Certified bond orders and charges of 1H-azepine in the Hubbard model

The molecule is C₆H₇N, with the SMILES C1=CC=CNC=C1. Its seven heavy atoms, numbered in that order, have one π orbital each, and the seven bonds are 1–2–…–7 and 1–7. The Hamiltonian is H = −t Σ hᵢⱼ + Σ εᵢnᵢ + U Σ nᵢ↑nᵢ↓, where hᵢⱼ = Σσ (c†ᵢσ cⱼσ + h.c.) hops along a bond. Here t = 1 and U = 3, so energies are in units of t. The site energy εᵢ is −3 on nitrogen 5, and 0 elsewhere.

Consider the lowest state of this finite lattice model with eight π electrons and total spin S = Sᶻ = 0, or the equal mixture if there are several. We bound its expectation values of 11 local operators X, such as h₃₄, n₅, n₄↑n₄↓ and S₃·S₄. A bond's order is ⟨hᵢⱼ⟩/2.

Bounds are rounded outwards (lower ones down, upper ones up). Ratios and percentages come from the printed numbers.

The Hückel levels are −3.607, −1.712, −1.247, −0.113, 0.445, 1.431 and 1.802, so eight free electrons close a shell below a gap of 0.558. Atom by atom, the frontier orbitals are (0.39, 0.39, −0.35, −0.43, 0.30, −0.43, −0.35) at −0.113 and (0.42, −0.42, −0.23, 0.52, 0, −0.52, 0.23) at 0.445. A Lanczos vector of spin 0 over 1225 determinants shows that the lowest singlet has ⟨H⟩ ≤ −7.2453, against −6.6439 for the best determinant found, a correlation energy of 0.6014. So that singlet's ⟨X⟩ lies between the least and greatest values over all moments that obey its ceiling on ⟨H⟩, make ⟨A†B⟩ a positive semidefinite matrix, and have ⟨A†Z⟩ = 0 for Z = Σnᵢ − 8 and the total Sᶻ and S⁺. They are also invariant under spin rotations and the symmetry (1↔2, 3↔7, 4↔6). A and B run over 1, cᵢσ, nᵢ, nᵢ↑nᵢ↓, cᵢ↑cᵢ↓ and the spins Sᵢ and the families below, together with adjoints, spin-rotated images and i ↔ j.

level | added | moments | ⟨H⟩ ≥ | room under the ceiling | room/correlation energy | seconds for all X
1 | nᵢ↓cᵢ↑ on the 7 atoms | 122 | −7.7709 | 0.5256 | 87% | 2.3
2 | Sᶻᵢcⱼ↑ + S⁻ᵢcⱼ↓ on the 7 bonds; Sᶻᵢcₖ↑ + S⁻ᵢcₖ↓ on the 7 pairs i, k two bonds apart | 409 | −7.3341 | 0.0888 | 15% | 11
3 | c†c and cc on all 21 pairs (the D, Q and G conditions); nᵢcⱼ↑ on the 7 bonds; c†ⱼ↓cᵢ↑cᵢ↓ on the 7 bonds | 1099 | −7.2788 | 0.0335 | 5.6% | 86
4 | stationarity conditions, ⟨[H, A†B]⟩ = 0, true of any eigenstate, for A and B of the form cᵢ↑ or nᵢ↓cᵢ↑ | 1099 | −7.2755 | 0.0302 | 5.0% | 83

Each end of each interval on ⟨X⟩ has its own verified certificate.

X | free electrons | level 1 | level 2 | level 3 | level 4 | symmetry-averaged trial state
h₁₂ | 1.639 | [0.07, 1.84] | [0.83, 1.63] | [1.020, 1.518] | [1.128, 1.422] | 1.326
h₁₇ | 0.839 | [0.31, 1.65] | [0.50, 1.17] | [0.596, 1.005] | [0.666, 0.943] | 0.752
h₃₄ | 1.752 | [0.48, 1.76] | [1.01, 1.61] | [1.166, 1.531] | [1.241, 1.466] | 1.405
h₄₅ | 0.406 | [0.10, 1.18] | [0.35, 0.81] | [0.408, 0.675] | [0.497, 0.588] | 0.524
h₃₄ − h₄₅ | 1.346 | [−0.50, 1.45] | [0.30, 1.15] | [0.554, 1.058] | [0.666, 0.953] | 0.881
n₁ | 1.035 | [0.80, 1.31] | [0.940, 1.109] | [0.9694, 1.0603] | [1.0011, 1.0301] | 1.0114
n₅ | 1.908 | [1.32, 2.00] | [1.67, 1.94] | [1.764, 1.911] | [1.820, 1.864] | 1.855
n₄↑n₄↓ | 0.202 | [0.01, 0.33] | [0.067, 0.198] | [0.0868, 0.1658] | [0.1158, 0.1348] | 0.1250
n₅↑n₅↓ | 0.911 | [0.34, 1.00] | [0.67, 0.94] | [0.769, 0.912] | [0.824, 0.866] | 0.858
S₃·S₄ | −0.288 | [−0.70, 0.70] | [−0.54, −0.28] | [−0.511, −0.373] | [−0.487, −0.390] | −0.464
S₄·S₅ | −0.015 | [−0.54, 0.54] | [−0.117, 0.012] | [−0.062, −0.005] | [−0.049, −0.009] | −0.023

Level 2 proves that bond 3–4 has a higher order than 4–5 and that the interaction lowers ⟨n₄↑n₄↓⟩. Level 3 proves that the interaction lowers ⟨S₃·S₄⟩. Level 4 proves that atom 1 has a negative π charge. Subtracting level 4's intervals of h₃₄ and h₄₅ would give [0.653, 0.969], 1.10 times as wide as bounding the difference itself. Stationarity narrows the intervals by 30% for S₃·S₄ up to 76% for n₄↑n₄↓.

A worse trial state raises the ceiling. At level 3 the interval for h₄₅ then grows like this:

ceiling raised by | room | interval | width/√room
0 | 0.0335 | [0.408, 0.675] | 1.5
0.03 | 0.0635 | [0.357, 0.726] | 1.5
0.1 | 0.1335 | [0.274, 0.809] | 1.5
0.5 | 0.5335 | [0.005, 1.070] | 1.5

From the first row to the third, the width goes as the room to the power 0.50, near the ½ expected if the least energy at fixed ⟨X⟩ is quadratic in ⟨X⟩.